Energy bounds for the spin-½ Heisenberg chain with bonds from the substitution A → AB, B → BBA

An infinite chain has spins Sₙ of length ½ (ħ = 1). A bond of type A adds Sₙ·Sₙ₊₁ to H, and one of type B adds −2 Sₙ·Sₙ₊₁. The letters are those of the infinite word that A → AB, B → BBA generates. Bound the ground-state energy per site, e.

Bounds are rounded outwards (lower ones down, upper ones up). Gaps come from the printed bounds.

The word begins ABBBABBABBAABBBABBAABBBA. The letter counts transform by [[1, 1], [1, 2]], with leading eigenvalue (3 + √5)/2, so A and B have frequencies (3 − √5)/2 and (−1 + √5)/2. Counting longer words in the substituted ones gives theirs likewise. Share each term equally among the windows of three spins that hold it. H is the sum of the windows' operators, so e is at least the mean of their lowest levels.

bonds | frequency | operator | lowest level
AA | (5 − 2√5)/5 | 0.5 S₁·S₂ + 0.5 S₂·S₃ | −0.5
AB | (5 − √5)/10 | 0.5 S₁·S₂ − S₂·S₃ | (1 − 2√7)/8 ≈ −0.5364
BA | (5 − √5)/10 | −S₁·S₂ + 0.5 S₂·S₃ | (1 − 2√7)/8 ≈ −0.5364
BB | (−5 + 3√5)/5 | −S₁·S₂ − S₂·S₃ | −0.5

So e ≥ −0.5202.

On four spins equal shares give −0.5078. Shares may depend on the word, if they still add up along the chain. These optimized and rounded ones do better:

bonds | frequency | operator | lowest level
AAB | (5 − 2√5)/5 | 0.4 S₁·S₂ + 0.5 S₂·S₃ − 0.9 S₃·S₄ | −0.6374
ABA | (25 − 11√5)/10 | 0.1 S₁·S₂ − 0.2 S₂·S₃ + 0.1 S₃·S₄ | −√3/10 ≈ −0.1732
ABB | −2 + √5 | 0.1 S₁·S₂ − 0.8 S₂·S₃ − 0.3 S₃·S₄ | −0.3219
BAA | (5 − 2√5)/5 | −0.9 S₁·S₂ + 0.5 S₂·S₃ + 0.4 S₃·S₄ | −0.6374
BAB | (−5 + 3√5)/10 | −0.9 S₁·S₂ + 0.8 S₂·S₃ − 0.9 S₃·S₄ | (5 − 2√133)/20 ≈ −0.9033
BBA | −2 + √5 | −0.3 S₁·S₂ − 0.8 S₂·S₃ + 0.1 S₃·S₄ | −0.3219
BBB | (5 − 2√5)/5 | −0.3 S₁·S₂ − 1.4 S₂·S₃ − 0.3 S₃·S₄ | −0.5

So e ≥ −0.5007.

On five spins equal shares give −0.4994. These optimized and rounded ones do better:

bonds | frequency | operator | lowest level
AABA | (25 − 11√5)/10 | 0.05 S₁·S₂ | −0.0375
AABB | (−15 + 7√5)/10 | 0.05 S₁·S₂ + 0.05 S₂·S₃ − 0.25 S₃·S₄ − 0.05 S₄·S₅ | −0.1202
ABAB | (25 − 11√5)/10 | 0.1 S₁·S₂ − 0.6 S₂·S₃ + 0.8 S₃·S₄ − 1.25 S₄·S₅ | −0.9385
ABBA | (−15 + 7√5)/5 | 0.05 S₁·S₂ − 0.15 S₂·S₃ − 0.05 S₃·S₄ | −0.0763
ABBB | (5 − 2√5)/5 | 0.05 S₁·S₂ − 0.5 S₂·S₃ − 1.45 S₃·S₄ − 0.05 S₄·S₅ | −0.5215
BAAB | (5 − 2√5)/5 | −1.75 S₁·S₂ + 0.9 S₂·S₃ + 0.85 S₃·S₄ − 1.25 S₄·S₅ | −1.5037
BABB | (−5 + 3√5)/10 | −0.15 S₁·S₂ + 0.15 S₂·S₃ − 0.25 S₃·S₄ − 0.05 S₄·S₅ | −0.1919
BBAA | (5 − 2√5)/5 | −0.35 S₁·S₂ − 0.15 S₂·S₃ + 0.05 S₃·S₄ + 0.05 S₄·S₅ | −0.1705
BBAB | (−15 + 7√5)/5 | −0.35 S₁·S₂ − 1.75 S₂·S₃ + 0.8 S₃·S₄ − 1.25 S₄·S₅ | −1.2433
BBBA | (5 − 2√5)/5 | −0.15 S₂·S₃ − 0.05 S₃·S₄ | −0.05

So e ≥ −0.4893.

From above, cut the chain into blocks in symmetrized ground states, so that cut bonds average to zero. For example, open blocks have ground energies −0.750 for A, −0.500 for B, −1.432 for AAB, −1.732 for ABA, −1.545 for ABB, −1.541 for BAB and −1.500 for BBB. Optimized cuts give e ≤ −0.308 for blocks of up to 2 spins, −0.386 for 4, −0.417 for 6, −0.434 for 8, −0.443 for 10, −0.447 for 12 and −0.453 for 14. With up to six, the main blocks are ABBBA (21% of the spins), BABBA (21%) and BBBAB (14%). After 7 substitutions A and B become blocks of 610 and 987 spins that tile the chain with the frequencies of A and B. On them, matrix-product states of bond dimension 16 have energies of at most −289.34 and −468.24, so the mean energy over the mean length gives e ≤ −0.4743.

In the optimized lower bounds below, each window may pass to the next any operator on their common spins, which can beat the shares printed above. A gap is the distance to −0.4743, as a fraction of |e| ≈ 0.4743.

spins | words | equal shares | gap | optimized | gap | time
3 | 4 | −0.5202 | 9.7% | −0.5202 | 9.7% | 0.1 s
4 | 7 | −0.5078 | 7.1% | −0.497 | 4.8% | 0.4 s
5 | 10 | −0.4994 | 5.3% | −0.487 | 2.7% | 0.8 s
6 | 14 | −0.497 | 4.8% | −0.4835 | 1.9% | 2 s
7 | 17 | −0.493 | 3.9% | −0.4804 | 1.3% | 4 s
8 | 20 | −0.491 | 3.5% | −0.47931 | 1.1% | 23 s

Hence −0.47931 ≤ e ≤ −0.4743. The lower bound comes from the optimized windows of eight spins in this table, by a separate certificate that is not printed.